# A lower bound from local energies: one C–N π bond and two lone pairs of the molecule C=NN=CC with its N2–N3–C4–C5 dihedral at 0°

The molecule C₃H₆N₂ (SMILES C=NN=CC, with its heavy atoms numbered from the left), turned about its N3–C4 bond so that the dihedral N2–N3–C4–C5 is 0° (from 10°). Bond lengths in Å: N3–C4 1.26. We keep 6 electrons in 4 atom-centred combinations of RHF/6-31G orbitals, and freeze the other 32. They are 1 = sp(N2), 2 = sp(N3), 3 = p(N3), 4 = p(C4). Only the Coulomb integrals (pp|qq) and the larger exchange integrals (pq|pq) are kept, and the mean field of the others is included in h. Off-diagonal elements of h that are smaller than 20 millihartree are dropped.

H = Σ h_pq E_pq + ½ Σ (pq|rs) (E_pq E_rs − δ_qr E_ps), where E_pq = a†_p↑ a_q↑ + a†_p↓ a_q↓. It is defined by these rounded integrals, in units of 5 millihartree, with h_pq = h_qp and (pq|rs) = (qp|rs) = (rs|pq). Any others are zero.
h11 = −489, h22 = −567, h33 = −553, h44 = −358, h13 = −26, h14 = 5, h34 = −35
(11|11) = 155, (11|22) = 63, (11|33) = 67, (11|44) = 41, (22|22) = 145, (22|33) = 126, (22|44) = 63, (33|33) = 148, (33|44) = 71, (44|44) = 123
(23|23) = 13

Proved bounds are rounded outwards, and the gaps between them come from the printed numbers. Means, estimates and other approximate numbers below are rounded one at a time, so a list of them can miss its exact total in the last digit, and one that shows as zero may just be small. The bounds and gains that are used to compare choices come from unrounded coefficients, so a proof with rounded ones can differ from them. Choices that are combined are tuned again together, so their gains do not simply add.

The aim is to bound the lowest energy E with three up and three down electrons from below, using only a guess at the sizes of the ground state's amplitudes.

## A trial state

For an upper bound use a Gutzwiller state ψ. Start from the determinant with these molecular orbitals, given as unnormalized combinations of orbitals 1 to 4:
two electrons in each of (20, 0, 2, −3), (0, 1, 0, 0) and (1, 0, 17, 20)
Expand it in occupations of the original orbitals, and multiply each term by g_p for every doubly occupied p, with g = (0.65, 1, 0.85, 0.5).
Let z1 be the number of electrons in orbital 1 minus one, m1 its up electrons minus its down electrons, and so on. Summing exactly over the determinants of ψ gives, after rounding,
⟨z⟩ ≈ (0.92, 1.00, 0.11, −0.02)
⟨z²⟩ ≈ (0.92, 1.00, 0.33, 0.30)
The off-diagonal elements of h contribute −78.33 to its energy and the rest of H −1795.04, both rounded up, so E ≤ −1873.37.

## One square for each pair of determinants

Choose any positive number u_I for each determinant I. If H connects I and J by the element t, take the vector v = u_J |I⟩ ± u_I |J⟩, with the sign of t. The nonnegative operator |t| v v†/(u_I u_J) has that same element, and has |t| u_J/u_I and |t| u_I/u_J on its diagonal. Subtracting one of these for every such pair leaves a diagonal operator, with the values
e_I = H_II − Σ_J |H_IJ| u_J/u_I, summed over J ≠ I.
So E is at least the lowest of these local energies, which is Barta's inequality. The off-diagonal elements of H are the h_pq, for an electron that moves between p and q, and the exchange integrals (pq|pq), for two opposite spins that change places or a pair that moves. Measure the local energies from −1819, the lowest H_II, and write a determinant by what each orbital holds.

Taking every u = 1 gives Gershgorin's bound.

The lowest local energies are those of these determinants, and of any with the same sum:
|22↑↓⟩: 0 − 2·35 − 26 − 5 = −101
|2220⟩: 47 − 2·35 − 2·5 = −33
|2202⟩: 82 − 2·35 − 2·26 − 13 = −53
So E ≥ −1819 − 101 = −1920. The mean local energy, weighted by u², is about 23.31.
That mean is the energy of u itself when the signs are ignored, so no choice of u can give a bound above it.

## Improving the guess

Raising u for a determinant raises its own local energy and lowers its neighbours'. So u should grow where the local energy is lowest. Take u to be a product of factors g^f, like a Jastrow factor, where each f is a simple function of the occupations. These are the families to try:
- each orbital's charge: z1, z2, z3, z4
- Gutzwiller factors: z1², z2², z3², z4²
- spins across the strong hops: m1 m3, m3 m4
- charges across the strong hops: z1 z3, z3 z4
- both ends of a strong hop charged: z1² z3², z3² z4²
- other pairs of charges: z1 z2, z1 z4, z2 z3, z2 z4
- other coupled spins: m1 m4, m2 m3
A family is promising if it accounts for much of the variation in the local energy. So each round shows the share of its variance, weighted by u², that a least-squares fit gains from the family. But the bound depends only on the lowest local energies, so a family helps only if it tells those determinants from their neighbours. The last column is the lowest local energy with that family added, when all the g are tuned to make it highest (computed, not proved). We take the best by that column, for up to four rounds. After each choice we tune the g with a preference for values near 1, round them, and then adjust them in steps of 0.01 to raise the bound. That preference, as well as the rounding, can leave the bound below the value in the table.

## Round 1

| family | share of the variance | lowest local energy |
| --- | --- | --- |
| each orbital's charge | 85% | −78.4 |
| Gutzwiller factors | 50% | −58.9 |
| spins across the strong hops | 32% | −66.7 |
| charges across the strong hops | 62% | −82.0 |
| both ends of a strong hop charged | 32% | −86.1 |
| other pairs of charges | 80% | −78.0 |
| other coupled spins | 1% | −86.6 |

Take Gutzwiller factors. Tuning, rounding and adjusting the g gives
u = 2.5^(z1²) · 0.85^(z3²) · 0.82^(z4²)

The lowest local energies are those of these determinants, and of any with the same sum, where the ratios are shown rounded:
|22↑↓⟩: 0 − 70·0.697 − 26·0.340 − 5·0.328 ≈ −59.27
|↑22↓⟩: 72 − 26·2.941 − 35·0.965 − 10·2.050 ≈ −58.74
|↑2↓2⟩: 103 − 52·2.12500 − 35·1.03659 − 5·3.04878 ≈ −59.02
So E ≥ −1819 − 59.27 = −1878.27. The mean local energy, weighted by u², is about 8.37.

## Round 2

| family | share of the variance | lowest local energy |
| --- | --- | --- |
| each orbital's charge | 63% | −54.5 |
| spins across the strong hops | 0% | −58.9 |
| charges across the strong hops | 58% | −55.6 |
| both ends of a strong hop charged | 0% | −58.9 |
| other pairs of charges | 58% | −54.5 |
| other coupled spins | 0% | −58.9 |

Take each orbital's charge. Tuning, rounding and adjusting the g gives
u = 1.01^(z1²) · 0.93^(z3²) · 0.71^(z4²) · 1.87^(z1) · 1.64^(z2) · 0.6^(z3) · 0.55^(z4)

The lowest local energies are those of these determinants, and of any with the same sum, where the ratios are shown rounded:
|22↑↓⟩: 0 − 35·0.7203 − 35·0.6053 − 26·0.2954 − 5·0.2068 ≈ −55.11
|2220⟩: 47 − 70·1.3883 − 10·0.4101 ≈ −54.28
|↑2↓2⟩: 103 − 26·2.9275 − 35·1.4289 − 5·4.8366 − 26·0.3014 ≈ −55.15
So E ≥ −1819 − 55.15 = −1874.15. The mean local energy, weighted by u², is about −47.23.

## Round 3

| family | share of the variance | lowest local energy |
| --- | --- | --- |
| spins across the strong hops | 1% | −54.5 |
| charges across the strong hops | 1% | −54.5 |
| both ends of a strong hop charged | 1% | −54.5 |
| other pairs of charges | 1% | −54.5 |
| other coupled spins | 1% | −54.5 |

None of these beats the previous table's best by more than 2 millihartree, so stop.

## Where the slack is

The bound is about 0.78 below the upper bound. In ψ the squares account for 0.24 of that, and local energies above the lowest for 0.54. A perfect u would give about −1873.47 (computed, not proved), which is the lowest energy if every off-diagonal element of H is made negative. That is E itself, to these digits, so the fermions' signs cost nothing here.

## Result

So −1874.15 ≤ E ≤ −1873.37 is proved for this Hamiltonian. The window is 0.78 wide (about 3.9 millihartree). Diagonalizing in floating point gives E ≈ −1873.47, which isn't part of the proof.

# The same method for one C–N π bond and two lone pairs of the molecule C=NN=CC with its N2–N3–C4–C5 dihedral at 65°

The molecule C₃H₆N₂ (SMILES C=NN=CC, with its heavy atoms numbered from the left), turned about its N3–C4 bond so that the dihedral N2–N3–C4–C5 is 65° (from 10°). Bond lengths in Å: N3–C4 1.26. We keep 6 electrons in 4 atom-centred combinations of RHF/6-31G orbitals, and freeze the other 32. They are 1 = sp(N2), 2 = sp(N3), 3 = p(N3), 4 = p(C4). Only the Coulomb integrals (pp|qq) and the larger exchange integrals (pq|pq) are kept, and the mean field of the others is included in h. Off-diagonal elements of h that are smaller than 20 millihartree are dropped.

H = Σ h_pq E_pq + ½ Σ (pq|rs) (E_pq E_rs − δ_qr E_ps), where E_pq = a†_p↑ a_q↑ + a†_p↓ a_q↓. It is defined by these rounded integrals, in units of 5 millihartree, with h_pq = h_qp and (pq|rs) = (qp|rs) = (rs|pq). Any others are zero.
h11 = −483, h22 = −555, h33 = −550, h44 = −358, h12 = 15, h13 = −17, h23 = −5, h24 = −6, h34 = −32
(11|11) = 152, (11|22) = 61, (11|33) = 65, (11|44) = 42, (22|22) = 142, (22|33) = 123, (22|44) = 66, (33|33) = 146, (33|44) = 70, (44|44) = 121
(23|23) = 10

The aim is to bound the lowest energy E with three up and three down electrons from below, using only a guess at the sizes of the ground state's amplitudes.

## A trial state

For an upper bound use a Gutzwiller state ψ. Start from the determinant with these molecular orbitals, given as unnormalized combinations of orbitals 1 to 4:
two electrons in each of (20, 0, 1, −2), (0, 1, 0, 0) and (1, 0, 17, 20)
Expand it in occupations of the original orbitals, and multiply each term by g_p for every doubly occupied p, with g = (0.75, 0.9, 0.95, 0.4).
Summing exactly over the determinants of ψ gives, after rounding,
⟨z⟩ ≈ (0.98, 1.00, 0.16, −0.14)
⟨z²⟩ ≈ (0.98, 1.00, 0.31, 0.30)
The off-diagonal elements of h contribute −61.06 to its energy and the rest of H −1777.55, both rounded up, so E ≤ −1838.61.

## One square for each pair of determinants

The off-diagonal elements of H are the h_pq, for an electron that moves between p and q, and the exchange integrals (pq|pq), for two opposite spins that change places or a pair that moves. Measure the local energies from −1794, the lowest H_II, and write a determinant by what each orbital holds.

Taking every u = 1 gives Gershgorin's bound.

The lowest local energies are those of these determinants, and of any with the same sum:
|22↑↓⟩: 0 − 2·32 − 17 − 6 − 5 = −92
|2↑2↓⟩: 21 − 32 − 15 − 2·6 − 5 = −43
|2220⟩: 34 − 2·32 − 2·6 = −42
So E ≥ −1794 − 92 = −1886. The mean local energy, weighted by u², is about 10.44.

## Improving the guess

Take u to be a product of factors g^f, like a Jastrow factor, where each f is a simple function of the occupations. These are the families to try:
- each orbital's charge: z1, z2, z3, z4
- Gutzwiller factors: z1², z2², z3², z4²
- spins across the strong hops: m1 m2, m1 m3, m3 m4
- charges across the strong hops: z1 z2, z1 z3, z3 z4
- both ends of a strong hop charged: z1² z2², z1² z3², z3² z4²
- other pairs of charges: z1 z4, z2 z3, z2 z4
- other coupled spins: m2 m3, m2 m4
The last column is the lowest local energy with that family added, when all the g are tuned to make it highest (computed, not proved).

## Round 1

| family | share of the variance | lowest local energy |
| --- | --- | --- |
| each orbital's charge | 82% | −70.6 |
| Gutzwiller factors | 49% | −59.2 |
| spins across the strong hops | 32% | −66.5 |
| charges across the strong hops | 82% | −51.1 |
| both ends of a strong hop charged | 39% | −56.3 |
| other pairs of charges | 11% | −79.3 |
| other coupled spins | 8% | −85.2 |

Take charges across the strong hops. Tuning, rounding and adjusting the g gives
u = 3.57^(z1 z2) · 1.22^(z1 z3) · 1.52^(z3 z4)

The lowest local energies are those of these determinants, and of any with the same sum, where the ratios are shown rounded:
|22↑↓⟩: 0 − 32·0.803 − 32·0.539 − 23·0.280 − 5·0.342 ≈ −51.09
|↑22↓⟩: 69 − 17·3.57 − 32·1.00 − 15·1.22 − 6·1.52 ≈ −51.11
|2202⟩: 93 − 64·1.85440 − 44·0.51944 − 10·0.26982 ≈ −51.24
So E ≥ −1794 − 51.24 = −1845.24. The mean local energy, weighted by u², is about −33.23.

## Round 2

| family | share of the variance | lowest local energy |
| --- | --- | --- |
| each orbital's charge | 45% | −49.1 |
| Gutzwiller factors | 44% | −48.4 |
| spins across the strong hops | 45% | −49.6 |
| both ends of a strong hop charged | 41% | −50.1 |
| other pairs of charges | 28% | −50.7 |
| other coupled spins | 12% | −50.4 |

Take Gutzwiller factors. Tuning, rounding and adjusting the g gives
u = 2.29^(z1 z2) · 1.27^(z1 z3) · 0.63^(z3 z4) · 1.42^(z1²) · 1.52^(z2²) · 0.74^(z3²) · 0.55^(z4²)

The lowest local energies are those of these determinants, and of any with the same sum, where the ratios are shown rounded:
|22↑↓⟩: 0 − 32·0.82046 − 32·0.50869 − 17·0.22757 − 5·0.27000 − 6·0.15801 ≈ −48.70
|2↑2↓⟩: 21 − 32·0.585 − 5·3.704 − 6·3.039 − 15·0.843 − 6·0.230 ≈ −48.50
|↑22↓⟩: 69 − 17·4.3943 − 32·0.7432 − 15·1.1864 − 6·0.2280 ≈ −48.65
So E ≥ −1794 − 48.7 = −1842.7. The mean local energy, weighted by u², is about −47.57.

## Round 3

| family | share of the variance | lowest local energy |
| --- | --- | --- |
| each orbital's charge | 36% | −47.9 |
| spins across the strong hops | 21% | −47.9 |
| both ends of a strong hop charged | 21% | −47.9 |
| other pairs of charges | 36% | −47.9 |
| other coupled spins | 21% | −47.9 |

Take each orbital's charge. Tuning, rounding and adjusting the g gives
u = 1.6^(z1 z2) · 0.98^(z1 z3) · 0.84^(z3 z4) · 1.38^(z1²) · 1.33^(z2²) · 0.86^(z3²) · 0.63^(z4²) · 1.52^(z1) · 1.25^(z2) · 0.84^(z3) · 0.65^(z4)

The lowest local energies are those of these determinants, and of any with the same sum, where the ratios are shown rounded:
|22↑↓⟩: 0 − 32·0.8169 − 32·0.5093 − 17·0.2152 − 5·0.2661 − 6·0.1539 ≈ −48.35
|2↑2↓⟩: 21 − 5·3.75732 − 32·0.57843 − 6·3.06923 − 15·0.80875 − 6·0.22875 ≈ −48.22
|2220⟩: 34 − 64·1.2242 − 12·0.3258 ≈ −48.26
So E ≥ −1794 − 48.36 = −1842.36. The mean local energy, weighted by u², is about −47.79.

## Round 4

| family | share of the variance | lowest local energy |
| --- | --- | --- |
| spins across the strong hops | 0% | −47.9 |
| both ends of a strong hop charged | 0% | −47.9 |
| other pairs of charges | 0% | −47.9 |
| other coupled spins | 0% | −47.9 |

None of these beats the previous table's best by more than 2 millihartree, so stop.

## Where the slack is

The bound is about 3.75 below the upper bound. In ψ the squares account for 3.43 of that, and local energies above the lowest for 0.32. A perfect u would make all the local energies equal, and give about −1841.90 (computed, not proved), which is the lowest energy if every off-diagonal element of H is made negative. The rest of the way to E is the price of ignoring the signs, which can't all be favourable around every loop of moves.

## Result

So −1842.36 ≤ E ≤ −1838.61 is proved for this Hamiltonian. The window is 3.75 wide (about 19 millihartree). Diagonalizing in floating point gives E ≈ −1838.77, which isn't part of the proof.

# The same method for one C–N π bond and two lone pairs of the molecule C=NN=CC with its N2–N3–C4–C5 dihedral at 85°

The molecule C₃H₆N₂ (SMILES C=NN=CC, with its heavy atoms numbered from the left), turned about its N3–C4 bond so that the dihedral N2–N3–C4–C5 is 85° (from 10°). Bond lengths in Å: N3–C4 1.26. We keep 6 electrons in 4 atom-centred combinations of RHF/6-31G orbitals, and freeze the other 32. They are 1 = sp(N2), 2 = p(N3), 3 = sp(N3), 4 = p(C4). Only the Coulomb integrals (pp|qq) and the larger exchange integrals (pq|pq) are kept, and the mean field of the others is included in h. Off-diagonal elements of h that are smaller than 20 millihartree are dropped.

H = Σ h_pq E_pq + ½ Σ (pq|rs) (E_pq E_rs − δ_qr E_ps), where E_pq = a†_p↑ a_q↑ + a†_p↓ a_q↓. It is defined by these rounded integrals, in units of 5 millihartree, with h_pq = h_qp and (pq|rs) = (qp|rs) = (rs|pq). Any others are zero.
h11 = −493, h22 = −542, h33 = −553, h44 = −362, h12 = −22, h34 = −33
(11|11) = 154, (11|22) = 63, (11|33) = 63, (11|44) = 44, (22|22) = 131, (22|33) = 120, (22|44) = 70, (33|33) = 144, (33|44) = 68, (44|44) = 121
(23|23) = 8

The aim is to bound the lowest energy E with three up and three down electrons from below, using only a guess at the sizes of the ground state's amplitudes.

## A trial state

For an upper bound use a Gutzwiller state ψ. Start from the determinant with these molecular orbitals, given as unnormalized combinations of orbitals 1 to 4:
two electrons in each of (1, 0, 0, 0), (0, 1, 0, 0) and (0, 0, 5, 3)
Expand it in occupations of the original orbitals, and multiply each term by g_p for every doubly occupied p, with g = (1, 1, 0.65, 0.65).
Summing exactly over the determinants of ψ gives, after rounding,
⟨z⟩ ≈ (1.00, 1.00, 0.31, −0.31)
⟨z²⟩ ≈ (1.00, 1.00, 0.40, 0.40)
The off-diagonal elements of h contribute −58.4777 to its energy and the rest of H −1783.4929, both rounded up, so E ≤ −1841.97.

## One square for each pair of determinants

The off-diagonal elements of H are the h_pq, for an electron that moves between p and q, and the exchange integrals (pq|pq), for two opposite spins that change places or a pair that moves. Measure the local energies from −1794, the lowest H_II, and write a determinant by what each orbital holds.

Taking every u = 1 gives Gershgorin's bound.

The lowest local energies are those of these determinants, and of any with the same sum:
|22↑↓⟩: 0 − 2·33 = −66
|2↑2↓⟩: 0 − 33 − 22 = −55
|2220⟩: 15 − 2·33 = −51
So E ≥ −1794 − 66 = −1860. The mean local energy, weighted by u², is about 22.88.

## Improving the guess

Take u to be a product of factors g^f, like a Jastrow factor, where each f is a simple function of the occupations. These are the families to try:
- each orbital's charge: z1, z2, z3, z4
- Gutzwiller factors: z1², z2², z3², z4²
- spins across the strong hops: m1 m2, m3 m4
- charges across the strong hops: z1 z2, z3 z4
- both ends of a strong hop charged: z1² z2², z3² z4²
- other pairs of charges: z1 z3, z1 z4, z2 z3, z2 z4
- other coupled spins: m2 m3
The last column is the lowest local energy with that family added, when all the g are tuned to make it highest (computed, not proved).

## Round 1

| family | share of the variance | lowest local energy |
| --- | --- | --- |
| each orbital's charge | 83% | −66.0 |
| Gutzwiller factors | 48% | −58.9 |
| spins across the strong hops | 23% | −58.9 |
| charges across the strong hops | 44% | −58.9 |
| both ends of a strong hop charged | 29% | −58.9 |
| other pairs of charges | 42% | −66.0 |
| other coupled spins | 0% | −66.0 |

Take Gutzwiller factors. Tuning, rounding and adjusting the g gives
u = 0.95^(z3²) · 0.94^(z4²)

The lowest local energies are those of these determinants, and of any with the same sum, where the ratios are shown rounded:
|22↑↓⟩: 0 − 66·0.893 ≈ −58.94
|2↑2↓⟩: 0 − 33·0.9895 − 22·1.0000 ≈ −54.65
|2220⟩: 15 − 66·1.1198 ≈ −58.91
So E ≥ −1794 − 58.94 = −1852.94. The mean local energy, weighted by u², is about 19.47.

## Round 2

| family | share of the variance | lowest local energy |
| --- | --- | --- |
| each orbital's charge | 52% | −48.0 |
| spins across the strong hops | 0% | −58.9 |
| charges across the strong hops | 26% | −58.9 |
| both ends of a strong hop charged | 0% | −58.9 |
| other pairs of charges | 26% | −48.2 |
| other coupled spins | 0% | −58.9 |

Take each orbital's charge. Tuning, rounding and adjusting the g gives
u = 1.05^(z1²) · 0.95^(z2²) · 0.84^(z3²) · 0.79^(z4²) · 1.05^(z1) · 1.5^(z2) · 0.99^(z3) · 0.63^(z4)

The lowest local energies are those of these determinants, and of any with the same sum, where the ratios are shown rounded:
|22↑↓⟩: 0 − 33·1.043 − 33·0.422 ≈ −48.35
|2↑2↓⟩: 0 − 22·1.2925 − 33·0.5985 ≈ −48.19
|2220⟩: 15 − 66·0.959 ≈ −48.29
So E ≥ −1794 − 48.35 = −1842.35. The mean local energy, weighted by u², is about −16.45.

## Round 3

| family | share of the variance | lowest local energy |
| --- | --- | --- |
| spins across the strong hops | 0% | −48.0 |
| charges across the strong hops | 0% | −48.0 |
| both ends of a strong hop charged | 0% | −48.0 |
| other pairs of charges | 0% | −48.0 |
| other coupled spins | 0% | −48.0 |

None of these beats the previous table's best by more than 2 millihartree, so stop.

## Where the slack is

The bound is about 0.38 below the upper bound. In ψ the squares account for 0.24 of that, and local energies above the lowest for 0.14. A perfect u would give about −1842.03 (computed, not proved), which is the lowest energy if every off-diagonal element of H is made negative. That is E itself, to these digits, so the fermions' signs cost nothing here.

## Result

So −1842.35 ≤ E ≤ −1841.97 is proved for this Hamiltonian. The window is 0.38 wide (about 1.9 millihartree). Diagonalizing in floating point gives E ≈ −1842.03, which isn't part of the proof.